Boundary terms in a cluster bound for the spinless model with two repulsions on the distorted diamond chain at n = 1/2

Spinless fermions move on an infinite one-dimensional lattice with sites A, B and C in each cell. Each cell's bonds, with the far end's cell offset in brackets, are of four types:
  α (strong sides): A–B, C–A(1), with t = 1, V = 2
  β (weak sides): A–C, B–A(1), with t = 0.3, V = 0.6
  γ (farther pairs): B–C, with t = 0, V = 0.5
  δ (farther pairs): A–A(1), with t = 0, V = 0.5
Coordination numbers are 6 for A, and 3 for B and C.

  H = Σ_bonds [−t T_ij + V q_i q_j],

with T_ij = c†_i c_j + h.c. and q_i = n_i − ½. There are n = 1/2 fermions per site, or 3/2 per cell, and e is the ground-state energy per site.

Take the cluster B0 C0 A1 B1 C1 A2 B2, with sites numbered 1 to 7 in that order. Sites are named by position, so B1 is site B of cell 1. Which equalities between the means of equivalent operators raise its lower bound on e most, starting from equal weights?

Bounds are rounded outwards (lower ones down, upper ones up). Gaps and percentages come from the printed numbers.

Averaging a ground state over the lattice's symmetries keeps its energy and gives equivalent terms equal means. The equivalent sites are B ~ C. So if a cluster operator h has the same total coefficient, for each type of term, as one cell of H, then 3e = ⟨h⟩, which is at least the lowest level λ of h over all sectors of particle number. Particle–hole symmetry makes a chemical potential unnecessary. A cluster's means refer to the lowest state of h, or to a mixture if there are several. The cluster has the bonds α 23 34 56 67, β 13 35 46, γ 12 45, δ 36. Equal weights give
  h = −0.5(T_23 + T_34 + T_56 + T_67) − 0.2(T_13 + T_35 + T_46) + (q_2 q_3 + q_3 q_4 + q_5 q_6 + q_6 q_7) + 0.4(q_1 q_3 + q_3 q_5 + q_4 q_6) + 0.25(q_1 q_2 + q_4 q_5) + 0.5 q_3 q_6,
and e ≥ −0.68468. The largest sector has 35 states. Some of the means that should agree are (uncertified)
  T_23 0.635, T_34 0.684, T_56 0.635, T_67 0.677;
  q_2 q_3 −0.145, q_3 q_4 −0.157, q_5 q_6 −0.160, q_6 q_7 −0.171;
  T_13 0.176, T_35 0.114, T_46 0.097;
  q_1 q_3 0.047, q_3 q_5 −0.040, q_4 q_6 −0.040;
  q_1 q_2 −0.148, q_4 q_5 0.064.

Upper bounds come from trial states. Uncorrelated sites, filled at random, have energy 0. A Hartree–Fock state in a doubled cell (densities that differ by up to 0.62 on equivalent sites) gives e ≤ −0.67287. A matrix-product state of bond dimension 16 gives e ≤ −0.67425. A gap is the distance from a lower bound to −0.67425, relative to the energy 0.67425 gained over the uncorrelated sites.

If operators F and G are equivalent in the lattice, a multiple of F − G may be added to h, and the best one forces ⟨F⟩ = ⟨G⟩. For the five types of operator whose means disagree most, among simple ones on up to three orbitals, imposing just the most violated relation gives
  q_1 T_24 − q_5 T_24, with mean 0.260: e ≥ −0.68315;
  q_2 q_5 − q_1 q_4, with mean 0.231: e ≥ −0.68339;
  q_4 q_5 − q_1 q_2, with mean 0.212: e ≥ −0.68332;
  q_5 T_14 − q_1 T_25, with mean 0.116: e ≥ −0.68440;
  q_4 T_12 − q_2 T_45, with mean 0.103: e ≥ −0.68325.
Each step below makes such trials and keeps the best, reoptimizing all coefficients. An arrow is a translation, and ~ another symmetry.
step | F | G | their sites | ⟨F⟩, ⟨G⟩ before | both after | lower bound | its rise as a share of the starting gap
1 | q_1 T_24 | q_5 T_24 | B0 C0 B1 ~ C1 C0 B1 | 0.157, −0.103 | 0.079 | −0.68315 | 15%
2 | T_13 | T_46 | B0 A1 → B1 A2 | 0.194, 0.081 | 0.128 | −0.68174 | 14%
3 | q_1 q_4 | q_4 q_7 | B0 B1 → B1 B2 | −0.018, −0.065 | 0.057 | −0.68091 | 8.0%
4 | T_46 | T_35 | B1 A2 ~ A1 C1 | 0.143, 0.088 | 0.117 | −0.68072 | 1.8%
5 | q_4 q_5 | q_1 q_2 | B1 C1 → B0 C0 | −0.040, −0.071 | 0.101 | −0.68045 | 2.6%
6 | q_3 q_4 | q_2 q_3 | A1 B1 ~ C0 A1 | −0.162, −0.178 | −0.166 | −0.68019 | 2.5%
7 | T_67 | T_23 | A2 B2 ~ C0 A1 | 0.663, 0.635 | 0.639 | −0.68004 | 1.4%
8 | q_1 T_24 | q_4 T_57 | B0 C0 B1 → B1 C1 B2 | −0.051, −0.064 | −0.052 | −0.67996 | 0.8%
9 | q_7 T_45 | q_2 T_45 | B2 B1 C1 ~ C0 B1 C1 | −0.031, −0.044 | −0.039 | −0.67985 | 1.1%
10 | q_6 T_45 | q_3 T_12 | A2 B1 C1 → A1 B0 C0 | −0.019, −0.028 | −0.020 | −0.67974 | 1.1%
11 | T_56 | T_23 | C1 A2 → C0 A1 | 0.654, 0.643 | 0.646 | −0.67970 | 0.4%
12 | q_6 T_25 | q_3 T_47 | A2 C0 C1 ~ A1 B1 B2 | 0.036, 0.028 | 0.031 | −0.67964 | 0.6%

At step 3 the largest mismatch, 0.078 between T_67 and T_56, would have gained 0.00032, against 0.00083 for the one kept. Steps 1, 3, 8, 9, 10 and 12 bring in operators that h did not contain. Rounded to three decimals, the final certificate adds to h
  0.034(q_1 T_24 − q_5 T_24) + 0.047(T_13 − T_46) + 0.153(q_1 q_4 − q_4 q_7) + 0.044(T_46 − T_35) + 0.092(q_4 q_5 − q_1 q_2) + 0.209(q_3 q_4 − q_2 q_3) + 0.042(T_67 − T_23) + 0.073(q_1 T_24 − q_4 T_57) + 0.082(q_7 T_45 − q_2 T_45) + 0.083(q_6 T_45 − q_3 T_12) + 0.027(T_56 − T_23) + 0.042(q_6 T_25 − q_3 T_47).
With 0, 1, 2, … fermions the lowest levels are about 1.55, −0.64, −2.039, −2.039, −2.039, −2.039, −0.64, 1.55. The proved minimum gives e ≥ −2.03902/3 ≥ −0.67968. A separate certificate, not shown, has less rounded coefficients, and its own minimum over all particle numbers gives −0.67964.

Optimizing the weights of H's terms imposes 11 relations and gives −0.67948. Whole families add to that:
family | more relations | lower bound | share of that gap closed
+ q_k T_ij | 22 | −0.67771 | 34%
+ T_ij | 1 | −0.67875 | 14%
+ q_i q_j | 4 | −0.67915 | 6.3%
+ the families on up to two orbitals together | 5 | −0.67832 | 22%
+ the families on up to three orbitals together | 27 | −0.67751 | 38%
The single families' largest mismatches at the optimized weights are q_7 T_45 −0.006 against q_4 T_12 −0.031; T_37 −0.073 against T_26 −0.118; q_1 q_4 0.025 against q_4 q_7 0.003.
The last row took 0.2 s from a warm start, and the twelve chosen relations reach 70% of its gain over their starting point.

The gap 0.00326 of the best bound splits among the terms of H by the difference of their uncertified means:
term | coefficient per site | mean in the bound | in the best trial state | part of the gap
T_ij on α bonds | −2/3 | 0.65654 | 0.66866 | −0.0081
q_i q_j on α bonds | 4/3 | −0.16218 | −0.15956 | 0.0035
T_ij on β bonds | −0.2 | 0.09768 | 0.06117 | 0.0073
q_i q_j on β bonds | 0.4 | −0.01525 | 0.01429 | 0.0118
q_i q_j on γ bonds | 1/6 | 0.00260 | −0.04867 | −0.0085
q_i q_j on δ bonds | 1/6 | 0.00979 | −0.00661 | −0.0027

Result: −0.67751 ≤ e ≤ −0.67425, a gap of 0.48%. The lower bound comes from adding the families on up to three orbitals together, by a separate certificate that is not shown.